Quantum free energy of two trapped particles with a double-well bond at T = 1/2

With ħ and Boltzmann's constant 1, H = (p_x² + p_y²)/2 + V on the whole plane, and V = (1/2)x² + (1/2)y² − (3/4)(x − y)² + (1/8)(x − y)⁴. Bound F = −T ln Z, where Z = tr e^(−H/T).

Bounds are rounded outwards (lower ones down, upper ones up), and the gaps between them come from the printed numbers, unless stated otherwise.

Expanded, V = (1/8)x⁴ − (1/2)x³y + (3/4)x²y² − (1/2)xy³ + (1/8)y⁴ − (1/4)x² + (3/2)xy − (1/4)y².

Take a Gaussian state centred at 0 with covariances [7/11, 1/11; 1/11, 7/11] in position and [2/3, −1/21; −1/21, 2/3] in momentum. By Wick, ⟨x⁴⟩ = 147/121, ⟨x³y⟩ = 21/121, ⟨x²y²⟩ = 51/121, ⟨xy³⟩ = 21/121, ⟨y⁴⟩ = 147/121, ⟨x²⟩ = 7/11, ⟨xy⟩ = 1/11 and ⟨y²⟩ = 7/11, so ⟨H⟩ = 2/3 + 147/968 − 21/242 + 153/484 − 21/242 + 147/968 − 7/44 + 3/22 − 7/44 = 338/363. The covariances' product has eigenvalues (n + ½)² = 30/77, 104/231, and those Bose occupations give the entropy S = Σ[(n + 1)ln(n + 1) − n ln n] ≈ 0.8775. Any state has ⟨H⟩ − TS ≥ F (Gibbs–Bogoliubov), so F ≤ 0.4924.

Oscillator states |n,m⟩ of frequencies 8/7 and 8/7 have ⟨H⟩ ≈ 0.1436n² + 0.5742nm + 0.1436m² + 0.7833n + 0.7833m + 0.6398, whose lowest values are 0.640, 1.567, 1.567, 2.781, 2.781, 3.068. By Peierls's inequality their Boltzmann factors sum to at most Z, so all those with n, m ≤ 17 together give F ≤ 0.4896.

From below, V = (3/8)x² + (1/4)xy + (3/8)y² − 25/32 + P with P = (1/8)(x² − 2xy + y² − 5/2)² ≥ 0. Dropping P lowers every level, and leaves a harmonic well with floor −25/32, Hessian [3/4, 1/4; 1/4, 3/4] and ω² = 1/2, 1. The floor plus Σ T ln(2 sinh(ω/2T)), about −0.7813 + 0.2143 + 0.4273, gives F ≥ −0.1397.

Golden–Thompson, tr e^(A+B) ≤ tr e^A e^B, puts F above its classical value: Z ≤ (T/2π) ∫e^(−V/T). The first factor is 0.07958, and interval arithmetic puts the integral at most 9.511, so F ≥ 0.1392.

Jensen's inequality for paths about their centroid (Feynman–Hibbs) smears V with variance 1/(12T) = 1/6 into (1/8)x⁴ − (1/2)x³y + (3/4)x²y² − (1/2)xy³ + (1/8)y⁴ + xy − 1/24. The same formula then bounds Z from below, with an integral of at least 5.319, so F ≤ 0.4299.

Another split, picked for its gap in a larger basis, is V = (5/4)x² − (3/2)xy + (5/4)y² − 9/2 + P with P = (1/8)(x² − 2xy + y² − 6)². Now keep P, and let Π project on the harmonic well's states of few quanta. The levels of ΠHΠ bound F from above. Replacing P by the smaller PΠ(ΠPΠ)⁻¹ΠP (Bazley–Fox) bounds it from below, and changes only finitely many harmonic levels, so the rest sum exactly. Gaps are relative to the estimated mean energy above V's minimum, Δ ≈ 1.38.
quanta | states | F ≥ | F ≤ | gap/Δ | time
1 | 3 | −1.181 | 0.710 | 137% | <0.01 s
2 | 6 | −0.309 | 0.483 | 57% | <0.01 s
4 | 15 | 0.369 | 0.405 | 2.6% | <0.01 s
6 | 28 | 0.3971 | 0.3997 | 0.19% | <0.01 s
8 | 45 | 0.39800 | 0.39822 | 0.016% | 0.01 s
12 | 91 | 0.3980517 | 0.3980584 | 0.00049% | 0.03 s
16 | 153 | 0.3980528 | 0.3980531 | 2.2×10⁻⁵% | 0.07 s
With 28 states the first levels lie in [0.5688, 0.5690], [1.355, 1.363], [1.567, 1.573], [2.355, 2.363], [2.567, 2.573], [2.890, 2.899]. With the first split, 45 states would leave an unrounded gap of 1.7% of Δ. That split's harmonic bound beats the first row's lower bound.

These are the bounds on F over a range of temperatures, with each simple method's parameters chosen anew.
T | harmonic: F ≥ | classical: F ≥ | 153 states | Gaussian: F ≤ | Peierls: F ≤ | Hibbs: F ≤
1 | −1.023 | −0.509 | [−0.343, −0.342] | −0.187 | −0.158 | −0.333
1/2 | −0.140 | 0.139 | [0.398, 0.399] | 0.493 | 0.490 | 0.430
1/4 | 0.077 | 0.163 | [0.553, 0.554] | 0.619 | 0.616 | 0.645
1/8 | 0.114 | 0.011 | [0.568, 0.569] | 0.625 | 0.625 | 0.902